Three different atoms in a one-dimensional trap

Atoms A, B and C of masses 3, 2 and 1 move on a continuous line, each in a harmonic trap with ħ = ω = 1. Pairs repel by gδ(x − x′), with g(AB) = 0.5, g(AC) = 2 and g(BC) = 1. E is the lowest level of odd parity of the internal motion, without the centre of mass's ½.

Bounds are rounded outwards (lower ones down, upper ones up). Gaps come from the printed numbers.

In mass-scaled coordinates this is a plane oscillator, where a pair of reduced mass μ makes a δ line of strength γ = g√μ: 0.5√(6/5) = 0.54772 for AB, 2√(3/4) = 1.7321 for AC and 1√(2/3) = 0.81650 for BC. Each ordering fills a wedge of angle φ, with cos²φ = (6/5) × (3/4)/3² = 1/10 (71.57°) for BAC, cos²φ = (6/5) × (2/3)/2² = 1/5 (63.43°) for ABC and cos²φ = (3/4) × (2/3)/1² = 1/2 (45.00°) for ACB. Free levels are 2, 2, 4, 4, 4, 4, 6, 6, …, and hard cores on all three pairs give 1 + 180°/71.57° in BAC, so 2 ≤ E ≤ 3.516.

In the free states with (1, 0) and (0, 1) quanta along and across AB, √π V = 0.54772 × [[1, 0], [0, 0]] + 1.7321 × [[1/10, 3/10], [3/10, 9/10]] + 0.81650 × [[1/5, −2/5], [−2/5, 4/5]] ≈ [[0.884, 0.193], [0.193, 2.212]], with eigenvalues 0.857 and 2.239, so first order estimates 2 + 0.857/√π = 2.484.

Weinstein weakens each line by letting it act on only n Hermite modes. With G their free resolvent, each negative eigenvalue of 1/γ + G(ε) is a level lifted above ε. Take ε = 2.39 and the mode x exp(−x²/2), which leaves 0.89 for the motion across. On one line G = Γ(−0.195)/2Γ(0.305) = −1.0105. Between lines whose directions differ by θ, √π G = Σⱼ C(2j, j) 4⁻ʲ cos²ʲ⁻¹θ (cos²θ − 2j sin²θ)/(2j + 2 − ε):
AB and AC, θ = 71.57°: √(1/10) × [−1/0.39 − (17/20)/1.61 − (21/160)/3.61 − (53/3200)/5.61 − 0.00194/7.61 + …], so the whole series gives G = −0.5587
AB and BC, θ = 63.43°: √(1/5) × [−1/0.39 − (7/10)/1.61 − (9/40)/3.61 − (23/400)/5.61 − (217/16000)/7.61 + …], so G = −0.7755
AC and BC, θ = 180° − 45.00°: −√(1/2) × [−1/0.39 − (1/4)/1.61 − (9/32)/3.61 − (25/128)/5.61 − (245/2048)/7.61 + …], so G = 1.1415.
On AB, AC and BC, 1/γ + G = [[1.8257 − 1.0105, −0.5587, −0.7755], [−0.5587, 0.5774 − 1.0105, 1.1415], [−0.7755, 1.1415, 1.2247 − 1.0105]], with eigenvalues −1.30, −0.018 and 1.91. Of two free levels under 2.39, none can stay, so E ≥ 2.39. At 2.44, [[0.987, −0.510, −0.706], [−0.510, −0.262, 1.028], [−0.706, 1.028, 0.386]] lifts one of two, too few.

Rayleigh–Ritz with polynomials in each wedge's polar coordinates gives upper bounds. Gaps are relative to the shift from 2, about 0.395.
n | trial functions | lower | upper | gap | time
1 | 6 | 2.393 | 2.427 | 8.6% | 70 ms
2 | 18 | 2.39458 | 2.39512 | 0.14% | 70 ms
4 | 60 | 2.394677 | 2.394696 | 0.0048% | 80 ms
8 | 126 | 2.3946918 | 2.3946949 | 0.00078% | 0.14 s
16 | 270 | 2.39469430 | 2.39469481 | 0.00013% | 0.34 s
So 2.39469430 ≤ E ≤ 2.39469481. Eight modes give 2.116 without AB (whose trial ⟨V⟩ is 0.226), 2.150 without AC (whose trial ⟨V⟩ is 0.021) and 2.204 without BC (whose trial ⟨V⟩ is 0.072).

The same methods enclose the other low levels of this symmetry.
level | free | bounds (lower at n = 8) | all cores hard
second | 2 | [2.824662, 2.824684] | 1 + 180°/63.43° ≈ 3.838 in ABC
third | 4 | [4.136483, 4.136486] | 1 + 180°/45.00° ≈ 5.000 in ACB
fourth | 4 | [4.345908, 4.345917] | 3 + 180°/71.57° ≈ 5.515 in BAC
fifth | 4 | [4.670043, 4.670050] | 3 + 180°/63.43° ≈ 5.838 in ABC
sixth | 4 | [4.756443, 4.756508] | 1 + 360°/71.57° ≈ 6.030 in BAC

Scaling all couplings:
g(AB), g(AC), g(BC) | lower at n = 16 | upper
0.05, 0.2, 0.1 | 2.0473075 | 2.0473076
0.25, 1, 0.5 | 2.2176829 | 2.2176831
1, 4, 2 | 2.6593494 | 2.6593516
5, 20, 10 | 3.2909389 | 3.2909488